Raising a lower bound with batches of operators: 8 electrons in 6 orbitals of Sc(O)H

Sc(O)H, bent to 120°. It lies in the xy plane. Bond lengths in Å: Sc–O 1.62. We keep 8 electrons in 6 delocalized RHF/def2-SVP orbitals, named by their main parts, and freeze the other 22. Filled in the mean field: 1 = sp(O) + σ(Sc–O), 2 = sp(O) − σ(Sc–O), 3 = πz(Sc–O), 4 = π(Sc–O). Empty: 5 = πz*(Sc–O), 6 = σ*(Sc–O).

Let a_p and b_p remove an up and a down electron from orbital p, and E_pq = a_p†a_q + b_p†b_q. Then H = Σ h_pq E_pq + ½ Σ (pq|rs) (E_pq E_rs − δ_qr E_ps) is defined by these rounded integrals, with h_pq = h_qp and (pq|rs) = (qp|rs) = (rs|pq). Any others are set to zero. That can drop small repulsion integrals. With that and the rounding, this H is only a model of the active space. Energies are in millihartree.
h11 = −5522, h22 = −4671, h33 = −4517, h44 = −4529, h55 = −2797, h66 = −2791, h12 = 20, h16 = 546, h24 = 21, h26 = −717, h35 = 765, h46 = −96
(11|11) = 760, (11|22) = 680, (11|33) = 663, (11|44) = 665, (11|55) = 407, (11|66) = 431, (22|22) = 682, (22|33) = 589, (22|44) = 591, (22|55) = 405, (22|66) = 431, (33|33) = 629, (33|44) = 574, (33|55) = 399, (33|66) = 397, (44|44) = 634, (44|55) = 379, (44|66) = 396, (55|55) = 529, (55|66) = 492, (66|66) = 516
(12|12) = 133, (13|13) = 125, (14|14) = 126, (15|15) = 23, (16|16) = 48, (23|23) = 30, (24|24) = 31, (25|25) = 11, (26|26) = 95, (34|34) = 29, (35|35) = 86, (36|36) = 11, (45|45) = 7, (46|46) = 13, (56|56) = 15
(11|12) = −20, (11|16) = −108, (11|26) = 131, (11|35) = −139, (11|46) = 17, (22|12) = 25, (22|16) = −63, (22|26) = 116, (22|35) = −109, (22|46) = 13, (33|16) = −81, (33|26) = 97, (33|35) = −122, (33|46) = 13, (44|16) = −81, (44|26) = 99, (44|35) = −106, (44|46) = 15, (55|12) = −54, (55|26) = −56, (55|35) = 39, (66|12) = −72, (66|16) = −14, (66|26) = −48, (66|35) = 24
(12|16) = 36, (12|26) = 30, (12|35) = −37, (13|15) = −47, (13|23) = 8, (13|25) = −18, (13|36) = −21, (13|56) = 14, (14|24) = 9, (14|46) = −21, (15|23) = −10, (15|25) = 6, (15|36) = 9, (16|26) = −43, (16|35) = 38, (16|46) = −6, (23|25) = −10, (23|36) = 8, (23|56) = −7, (24|46) = 7, (26|35) = −74, (26|46) = 9, (34|45) = −9, (35|46) = −8

E₀ is the lowest energy of this finite-basis H for 8 electrons with total spin 0. ⟨H⟩ is linear in the moments γ_pq = ⟨E_pq⟩ and Γ(pq|rs) = ⟨E_pq E_rs⟩ − δ_qr γ_ps, the spin-free one- and two-electron reduced density matrices (RDMs). As H is real, we can take the state to be real, with γ_pq = γ_qp and Γ(pq|rs) = Γ(rs|pq) = Γ(qp|sr). Minimizing ⟨H⟩ over all values of the moments that meet a chosen set of necessary conditions is a semidefinite program, and gives a lower bound (the variational 2-RDM method, or bootstrap).

Our operators are the excitations E_pq, the triplet excitations M_pq = √6 b_p†a_q, the singlet pairs S_pq = b_q a_p + b_p a_q, the triplet pairs T_pq = √6 a_q a_p, the hole pairs S† and T†, and c_p = √2 a_p and c†. The square roots only clear fractions. Averaging a state over all directions of its spin leaves γ and Γ unchanged, so we always do so, for trial states too. Then γ and Γ determine the averages of our operators' products.

The N-representability conditions that we impose are:
- Sum rules, two for the number of electrons and one for the total spin: Σ γ_pp = 8, Σ_r Γ(pq|rr) = 7γ_pq and Σ_r Γ(pr|rq) = −2γ_pq.
- Box bounds: 0 ≤ γ_pp ≤ 2, 0 ≤ Γ(pp|qq) ≤ 4, and any other γ is within ±1 and Γ within ±2.
- ⟨A†A⟩ ≥ 0 for each single operator A above.
- The square O†O has ⟨O†O⟩ ≥ 0 for every real combination O of the operators in a chosen basis, so that their moment matrix ⟨A†B⟩ is positive semidefinite. It has a block for each type of operator, and the constant 1 counts as type E. Complete blocks give the P (S, T), Q (S†, T†) and G (E, M) conditions.

This H is small enough to diagonalize, so we do that first. To make a trial state, we take the main kets of the exact lowest state, and optimize and round their amplitudes. This trial state, which we don't normalize, gives an upper bound. In its kets, pq creates the singlet pair a_p†b_q† + a_q†b_p†, and pp creates a_p†b_p†.
ψ = 1000|11 22 33 44⟩ − 84|11 22 44 55⟩ − 74|11 33 44 66⟩ + 65|11 26 35 44⟩ + 50|11 22 35 44⟩ − 30|11 26 33 44⟩ − 23|12 33 44 66⟩ − 22|11 26 44 55⟩ + 20|11 35 44 66⟩ − 18|11 22 33 46⟩ − 16|16 22 35 44⟩ − 15|22 33 44 66⟩ + 10|11 24 33 66⟩ − 8|11 22 33 66⟩ + 8|11 22 35 46⟩ − 7|11 22 44 66⟩ − 7|11 33 44 55⟩ + 6|16 22 44 55⟩ − 6|22 33 44 55⟩ + 5|12 35 44 66⟩ + 5|13 22 44 56⟩ − 4|14 22 33 66⟩ − 2|11 24 35 66⟩ + 2|12 33 44 55⟩ + 2|22 35 44 66⟩
Its energy is U ≈ −21713.103, and its correlation energy, counted from its first ket, is 40. The orbitals hold 2.00, 1.97, 1.96, 2.00, 0.04 and 0.04 electrons, each rounded separately. By the gap we mean U minus the lower bound, and by a gain or loss a rise or fall of the lower bound. We also solve with complete blocks beforehand, and use that bound and E₀ to judge our progress and decide when to stop.

We start from the 105 operators that come nearest to annihilating ψ, and add 4 by a quick search that, after each solve, takes the candidate with the highest estimated gain per operator. That gives this basis:
Block E: all but the constant, E11, E22, E33, E35, E44, E51, E52, E54, E61, E62, E63 and E64
Block M: all but M51, M52, M53, M54, M61, M62, M63 and M64
Block S: all but S11, S12, S14, S22, S23, S24, S33, S34 and S44
Block S†: all but S26†, S35† and S56†
Block T: all but T12, T13, T14, T23, T24 and T34
Block T†: all but T25†, T36† and T56†
Block c: c5, c6
Block c†: all but c5† and c6†
The bound is then −21785.9.

For a large molecule, one solve for each operator is too slow, so here we add batches of up to 6. A candidate is an operator or small group that would give its block a negative eigenvalue at the minimizer, and its square is that of the lowest eigenvector. In each round we shortlist up to 80 candidates, by cheap estimates that use ψ. Choices are made before rounding, and ties or very near ties are broken arbitrarily. Gains, losses and computed bounds follow from the rounded gaps, so a very small gain or loss shows as zero. Moments, matrix entries, weights and other diagnostics are each rounded from unrounded values, so they can disagree in the last digits, or show as zero when small. Numbers are computed in floating point unless they are called proved. Proved bounds are rounded outwards, and the windows between them come from the printed numbers, as do percentages. By the minimizer we mean the optimal moments, taken near their analytic centre if they aren't unique.

If a square averages to −v at the minimizer, forcing it up to zero should raise the bound by about kv²/2, where k is its stiffness. A new operator often gains more than that, since it allows other squares too. One extra solve gives the stiffness of every square: 1/k = gᵀ(∇²Φ)⁻¹g, where g is the gradient of that average with respect to the independent moments, and Φ = −μ Σ log det is the interior-point solver's barrier, summed over the blocks and scalar inequalities, at the central path's point with μ = gap/200.

Candidates can overlap, if they push the minimizer the same way. With C_ij = g_iᵀ(∇²Φ)⁻¹g_j, the overlap of two is C_ij/√(C_ii C_jj), and a batch's joint estimate is the maximum of w·v − wᵀCw/2 over weights w ≥ 0. We fill batches in several ways: by violation per operator, by estimate per operator, by whatever adds most to the joint estimate per operator, and by estimate within each of the two most promising blocks, if that gives a full batch that is new. To offset the factors √6, we divide the violations in blocks M, T and T† by 3 before comparing them. We then solve again for each batch and keep the best. The gains of single candidates and pairs are shown only for comparison, and the pairs are mostly those with the lowest and highest overlaps.

The dual solution is a certificate: it writes ⟨H⟩ as the bound plus nonnegative terms, such as weighted squares. A term's slack is its value in ψ, so the slacks add up to the gap and show where the bound, or ψ, falls short. In a tight certificate, an operator's square can therefore have a large weight only if the operator nearly annihilates ψ. A certificate's split into squares isn't unique, so squares that we quote in different places can come from different splits.

Round 1. The gap is 72.8.
Slack in each block or other part of the certificate, leaving out any that rounds to zero: box bounds 4, E 31, M 11, S 3, S† 21, T 2, T† 1.
Terms with most slack, taking at most one from each block: the square of E26 + 0.61 E12 − 0.45 E66 − 0.41 E53 + … with weight 182 has 30; the square of S22† − 0.91 S12† + 0.43 S11† + 0.32 S66† + … with weight 72 has 14.
The candidates in any of the batches:
add | lowest eigenvector of the enlarged matrix | eigenvalue −v | eigenvector's square in ψ | k | kv²/2 | gain
1 | 0.8 E26 − 0.2 E53 − 0.2 E66 + 0.5 + … | −0.62 | 0.27 | 21 | 4.0 | 6.8
E11 | 0.9 E26 + 0.4 E11 − 0.2 E53 − 0.2 E66 + … | −0.84 | 0.56 | 8.0 | 2.8 | 6.7
E22 | 0.9 E26 + 0.4 E22 − 0.2 E53 − 0.1 E66 + … | −0.94 | 0.65 | 6.7 | 3.0 | 6.8
E33 | 0.9 E26 + 0.4 E33 − 0.2 E53 − 0.2 E66 + … | −0.86 | 0.58 | 7.5 | 2.8 | 6.7
E35 | 0.7 E35 − 0.6 E26 + 0.3 E53 + 0.2 E16 + … | −0.34 | 0.12 | 390 | 23 | 24.9
E44 | 0.9 E26 + 0.4 E44 − 0.2 E53 − 0.2 E66 + … | −0.83 | 0.56 | 8.0 | 2.8 | 6.7
E51 | 0.8 E36 − 0.5 E32 − 0.3 E56 + 0.018 E51 + … | −0.00049 | 0.010 | 5500 | <0.1 | 0.0
S22 | 0.9 S26 + 0.5 S22 + 0.2 S66 + … | −0.93 | 0.78 | 5.4 | 2.3 | 2.7
S33 | 0.9 S55 + 0.5 S35 + 0.1 S33 + 0.07 S66 + … | −0.033 | 0.028 | 650 | 0.4 | 1.5
S44 | 0.7 S66 − 0.7 S26 + 0.2 S16 + 0.008 S44 + … | −0.00022 | 0.016 | 2900 | <0.1 | 0.0
S26† | 0.9 S26† − 0.5 S66† − 0.2 S22† + 0.04 S12† + … | −1.0 | 0.79 | 5.4 | 2.7 | 2.8
T25† | 0.8 T15† − 0.4 T23† − 0.4 T45† + 0.2 T25† + … | −0.0029 | 0.0092 | 1300 | <0.1 | 0.1
Some pairs of them:
one | other | overlap | gain from both
1 | E11 | 1.00 | 6.9
E11 | E22 | 1.00 | 6.9
E22 | S26† | 0.99 | 16.2
E35 | T25† | −0.14 | 25.0
The batches:
filled by | candidates | sum of estimates | joint estimate | gain
most violated | S26†; E22; S22; E33; E11; E44 | 16.4 | 2.9 | 16.7
highest estimates | E35; 1; E22; E33; E11; E44 | 38.4 | 26 | 32.1
best joint estimate | E35; 1; T25†; E51; S33; S44 | 27.4 | 27 | 32.9
We keep the constant, E35, E51, S33, S44 and T25†.

Round 2. The gap is 39.9.
Terms with most slack: the square of E26 − 0.59 E66 + 0.55 E12 − 0.4 E16 + … with weight 220 has 21; the square of S22† − 0.85 S12† + 0.39 S11† − 0.32 S16† + … with weight 93 has 9.
The candidates in any of the batches:
add | eigenvector | −v | in ψ | k | kv²/2 | gain
E11 | 0.5 E26 − 0.3 E16 − 0.3 E11 + 0.5 + … | −0.00041 | 0.024 | 89000 | <0.1 | 0.2
E22 | 0.7 E16 − 0.3 E35 − 0.2 E22 + 0.5 + … | −0.00080 | 0.0026 | 28000 | <0.1 | 0.1
E61 | 0.7 E35 − 0.4 E26 + 0.3 E66 + 0.07 E61 + … | −0.0091 | 0.043 | 5600 | 0.2 | 1.9
E62 | 0.8 E35 − 0.5 E26 − 0.3 E62 + 0.3 E66 + … | −0.20 | 0.080 | 790 | 16 | 31.1
E63 | 0.7 E15 + 0.4 E36 + 0.3 E13 + 0.04 E63 + … | −0.0023 | 0.0066 | 1400 | <0.1 | 0.2
E64 | 0.7 E35 − 0.4 E46 − 0.4 E14 − 0.05 E64 + … | −0.0043 | 0.034 | 5100 | <0.1 | 0.6
M51 | 0.9 M36 − 0.2 M32 + 0.2 M15 − 0.04 M51 + … | −0.0082 | 0.014 | 4200 | 0.1 | 0.5
M52 | 0.9 M36 − 0.2 M56 + 0.2 M52 + 0.1 M32 + … | −0.22 | 0.11 | 0.73 | <0.1 | 0.0
M61 | 0.5 M35 + 0.4 M22 − 0.4 M11 − 0.05 M61 + … | −0.012 | 0.026 | 3500 | 0.3 | 0.6
S22 | 0.8 S66 − 0.5 S26 + 0.2 S22 + 0.1 S55 + … | −0.090 | 0.067 | 900 | 3.6 | 4.3
S23 | 0.9 S56 − 0.3 S23 + 0.2 S36 + 0.1 S25 + … | −0.15 | 0.090 | 0.39 | <0.1 | 0.0
S24 | 0.9 S55 + 0.5 S35 + 0.05 S33 − 0.002 S24 + … | −0.0000053 | 0.0016 | 4600 | <0.1 | 0.0
S26† | 0.8 S22† + 0.6 S26† + 0.2 S66† − 0.2 S12† + … | −0.088 | 0.066 | 1200 | 4.6 | 5.5
S35† | 0.7 S33† − 0.5 S35† + 0.4 S11† + 0.3 S44† + … | −0.0082 | 0.0023 | 2200 | 0.1 | 0.5
S56† | 0.9 S23† − 0.3 S56† − 0.2 S13† − 0.2 S25† + … | −0.17 | 0.090 | 0.39 | <0.1 | 1.2
T36† | 0.7 T23† − 0.5 T36† − 0.4 T15† + 0.2 T45† + … | −0.0062 | 0.0069 | 1800 | <0.1 | 0.3
Some pairs of them:
one | other | overlap | gain from both
E11 | E22 | −0.18 | 0.3
M52 | S23 | 1.00 | 3.5
S23 | S24 | 0.00 | 0.0
S23 | S56† | 0.99 | 1.2
The batches:
filled by | candidates | sum of estimates | joint estimate | gain
most violated | E62; S56†; S23; S22; S26†; M52 | 24.2 | 16 | 34.1
highest estimates | E62; S26†; S22; M61; E61; M51 | 24.8 | 16 | 34.8
best joint estimate | E62; S35†; E11; S24; M51; T36† | 16.2 | 18 | 33.1
block E only | E62; E61; E64; E22; E11; E63 | 16.2 | 17 | 34.7
We keep E61, E62, M51, M61, S22 and S26†. To see why E35 and E62 go together, note that E35|11 26 35 44⟩ = 2 E62|11 22 33 44⟩. These kets have amplitudes 65 and 1000 in ψ, so they cancel in E35 − 0.13 E62. Its square averages to 0.033 in ψ, against 0.062 for E35 alone. The new certificate has E62 in the square of E35 − 0.86 E26 + 0.64 E66 − 0.22 E62 + …, with weight 145, and its cross terms with E62 supply −64 of the coefficient −148 of Γ(26|35) in ⟨H⟩.

Round 3. The gap is 5.06.
Slack by part: E 2.4, M 1.0, S 1.2, S† 0.4, T† 0.1.
Terms with most slack: the square of E26 − 0.58 E35 − 0.57 E66 + 0.51 E12 + … with weight 186 has 0.9; the square of S56 − 0.26 S25 + 0.13 S36 + 0.05 S13 + … with weight 108 has 0.7.
The candidates in any of the batches:
add | eigenvector | −v | in ψ | k | kv²/2 | gain
E11 | 0.4 E35 − 0.4 E26 + 0.2 E11 − 0.6 + … | −0.00042 | 0.0012 | 580000 | 0.05 | 0.19
E33 | 0.6 E35 − 0.5 E26 − 0.3 E33 + 0.5 + … | −0.00093 | 0.0018 | 130000 | 0.06 | 0.11
E64 | 0.8 E35 − 0.4 E46 + 0.3 E66 − 0.04 E64 + … | −0.0034 | 0.0039 | 28000 | 0.16 | 0.49
M52 | M36 − 0.1 M15 + 0.1 M52 − 0.1 M56 + … | −0.051 | 0.012 | 0.35 | <0.01 | 0.04
M53, M62 | 0.7 M35 − 0.6 M26 + 0.3 M16 − 0.2 M46 + … | −0.058 | 0.022 | 0.058 | <0.01 | 0.88
M63 | 0.9 M25 + 0.3 M45 − 0.3 M15 + 0.1 M63 + … | −0.045 | 0.014 | 0.32 | <0.01 | 0.22
S11 | 0.9 S66 + 0.3 S55 − 0.2 S26 + 0.022 S11 + … | −0.0018 | 0.0049 | 49000 | 0.08 | 0.12
S12 | 0.9 S66 − 0.3 S55 − 0.2 S26 − 0.06 S12 + … | −0.0060 | 0.0027 | 21000 | 0.38 | 0.40
S14 | S66 − 0.2 S26 − 0.09 S55 − 0.011 S14 + … | −0.00023 | 0.0058 | 85000 | <0.01 | 0.01
S23 | S56 − 0.1 S23 + 0.05 S13 + 0.05 S36 + … | −0.040 | 0.018 | 0.15 | <0.01 | 0.00
S24 | S66 − 0.2 S26 + 0.09 S55 + 0.03 S24 + … | −0.0023 | 0.0063 | 17000 | 0.04 | 0.10
S34 | S56 − 0.2 S25 + 0.1 S36 − 0.04 S34 + … | −0.0031 | 0.0088 | 2.1 | <0.01 | 0.00
S35† | 0.7 S33† + 0.5 S11† − 0.4 S35† + 0.3 S44† + … | −0.0091 | 0.00075 | 8400 | 0.35 | 0.55
S56† | 0.9 S23† − 0.3 S13† + 0.3 S34† − 0.2 S56† + … | −0.047 | 0.020 | 0.14 | <0.01 | 0.61
Some pairs of them:
one | other | overlap | gain from both
E64 | S11 | −0.11 | 0.63
E64 | S35† | −0.13 | 1.06
M52 | S23 | 1.00 | 0.50
M63 | S56† | 1.00 | 0.72
The batches:
filled by | candidates | sum of estimates | joint estimate | gain
most violated | S56†; S23; M52; M63; M53, M62 | 0.00 | <0.01 | 3.69
highest estimates | S12; S35†; E64; S11; E33; E11 | 1.08 | 1.1 | 1.73
best joint estimate | S12; S35†; E64; S11; S24; E11 | 1.06 | 1.1 | 1.80
block S only | S12; S11; S24; S14; S23; S34 | 0.50 | 0.48 | 0.83
We keep M52, M53, M62, M63, S23 and S56†. Note that M26|11 33 44 66⟩ = −M62|11 22 33 44⟩. These kets have amplitudes −74 and 1000 in ψ, so they cancel in M26 − 0.074 M62. Its square averages to 0.011 in ψ, against 0.040 for M26 alone.

Round 4. The gap is 1.366.
The candidates in any of the batches:
add | eigenvector | −v | in ψ | k | kv²/2 | gain
E11 | 0.5 E26 − 0.3 E35 − 0.2 E11 + 0.5 + … | −0.00024 | 0.00048 | 2000000 | 0.058 | 0.113
E22 | 0.4 E35 + 0.4 E42 − 0.3 E22 + 0.5 + … | −0.00020 | 0.00066 | 350000 | 0.007 | 0.018
E33 | 0.5 E26 + 0.5 E12 + 0.3 E33 − 0.5 + … | −0.00026 | 0.00044 | 570000 | 0.019 | 0.040
E52 | E36 − 0.2 E56 + 0.2 E15 + 0.05 E52 + … | −0.0038 | 0.00035 | 23000 | 0.17 | 0.201
E63 | 0.8 E25 + 0.4 E45 − 0.2 E15 + 0.06 E63 + … | −0.0034 | 0.00032 | 19000 | 0.11 | 0.169
E64 | 0.7 E35 − 0.4 E46 − 0.3 E26 − 0.04 E64 + … | −0.0023 | 0.0017 | 61000 | 0.16 | 0.361
M54 | 0.9 M36 − 0.2 M45 − 0.2 M32 + 0.015 M54 + … | −0.0012 | 0.00090 | 64000 | 0.046 | 0.069
M64 | 0.7 M26 + 0.6 M46 − 0.2 M16 − 0.022 M64 + … | −0.0024 | 0.0012 | 29000 | 0.084 | 0.119
S11 | 0.8 S55 + 0.4 S66 + 0.3 S35 + 0.013 S11 + … | −0.00055 | 0.0010 | 22000 | 0.003 | 0.007
S35† | 0.7 S11† + 0.5 S33† − 0.4 S35† + 0.3 S44† + … | −0.0055 | 0.0014 | 12000 | 0.18 | 0.304
T56† | 0.9 T23† − 0.4 T34† − 0.2 T25† + 0.06 T56† + … | −0.0071 | 0.00048 | 6000 | 0.15 | 0.220
Some pairs of them:
one | other | overlap | gain from both
E52 | E63 | 0.50 | 0.299
E52 | T56† | 0.76 | 0.306
E63 | T56† | 0.70 | 0.264
M54 | S35† | −0.11 | 0.377
The batches:
filled by | candidates | sum of estimates | joint estimate | gain
most violated | S35†; E52; E63; T56†; E64; M64 | 0.854 | 0.49 | 0.836
highest estimates | S35†; E64; E52; T56†; E63; M64 | 0.854 | 0.49 | 0.836
best joint estimate | S35†; E64; E52; E11; S11; M54 | 0.617 | 0.53 | 0.883
block E only | E64; E52; E63; E11; E33; E22 | 0.524 | 0.38 | 0.676
We keep E11, E52, E64, M54, S11 and S35†.

With 24 operators added, the bound is −21713.586 and the gap is 0.483. We stop here, because little is left to gain in this way.

To judge what completing one block would gain, we can add up kv²/2 over the negative eigenvectors that it would have at the last minimizer:
block | lowest eigenvalue | Σ kv²/2 | gain
E | −0.00062 | 0.023 | 0.052
M | −0.00018 | 0.002 | 0.005
S | −0.00057 | 0.005 | 0.007
T | 0.0002 | 0 | 0.000
T† | −0.00041 | 0.005 | 0.013
Completing every block, which gives all of P, Q and G, would leave a gap of 0.421. Adding the T1 and T2 conditions as well, ⟨O†O + OO†⟩ ≥ 0 for every cubic O, would leave 0.110.

Call an orbital full if it holds over 1.5 electrons in ψ, empty if under 0.5, and otherwise half-full. This is what the bound loses when a whole class of operators is taken out of the basis, leaving aside the constant and any linear operators:
block | takes electrons from | puts them into | operators | loss
E | full | full | 13 | 0.178
E | empty | full | 8 | 77.9
E | full | empty | 6 | 74.4
E | empty | empty | 4 | 8.40
M | full | full | 16 | 0.095
M | empty | full | 8 | 0.333
M | full | empty | 7 | 0.320
M | empty | empty | 4 | 0.021
S | full, full | – | 6 | 0.042
S | empty, full | – | 8 | 0.042
S | empty, empty | – | 3 | 0.042
S† | – | full, full | 10 | 3.78
S† | – | empty, full | 8 | 0.530
S† | – | empty, empty | 3 | 1.533
T | empty, full | – | 8 | 0.000
T | empty, empty | – | 1 | 0.000
T† | – | full, full | 6 | 0.033
T† | – | empty, full | 7 | 0.129

The sum-of-squares certificate for the conditions that we chose, rounded to rational numbers and verified in exact arithmetic, proves E₀ ≥ −21713.587. These are some of its main squares:
weight | operator | slack
350 | E16 − 0.39 E12 + 0.22 E11 − 0.47 + … | 0.052
218 | E26 − 0.41 E55 − 0.34 E35 + 0.6 + … | 0.149
154 | E35 + 0.37 E66 + 0.16 E55 − 0.41 + … | 0.085
71 | S33† − 0.35 S35† + 0.19 S46† + 0.07 S55† + … | 0.005
59 | M26 + 0.76 M66 + 0.54 M33 + 0.51 M55 + … | 0.021
43 | M55 + 0.89 M33 + 0.75 M11 + 0.6 M66 + … | 0.006
Since E16 puts an electron into the nearly full sp(O) + σ(Sc–O), it nearly annihilates ψ, and its square averages to only 0.0044 there.
Since E26 puts an electron into the nearly full sp(O) − σ(Sc–O), it nearly annihilates ψ, and its square averages to only 0.051 there.
Note that S33†|11 22 44 55⟩ = S55†|11 22 33 44⟩. These kets have amplitudes −84 and 1000 in ψ, so they cancel in S33† + 0.084 S55†. Its square averages to 0.0053 in ψ, against 0.031 for S33† alone.

With the trial state, we have proved −21713.587 ≤ E₀ ≤ −21713.102, a window of 0.485, or 1.2% of ψ's correlation energy. Our earlier diagonalization gave E₀ ≈ −21713.197, so the lower bound is off by 0.390 and the upper by 0.095.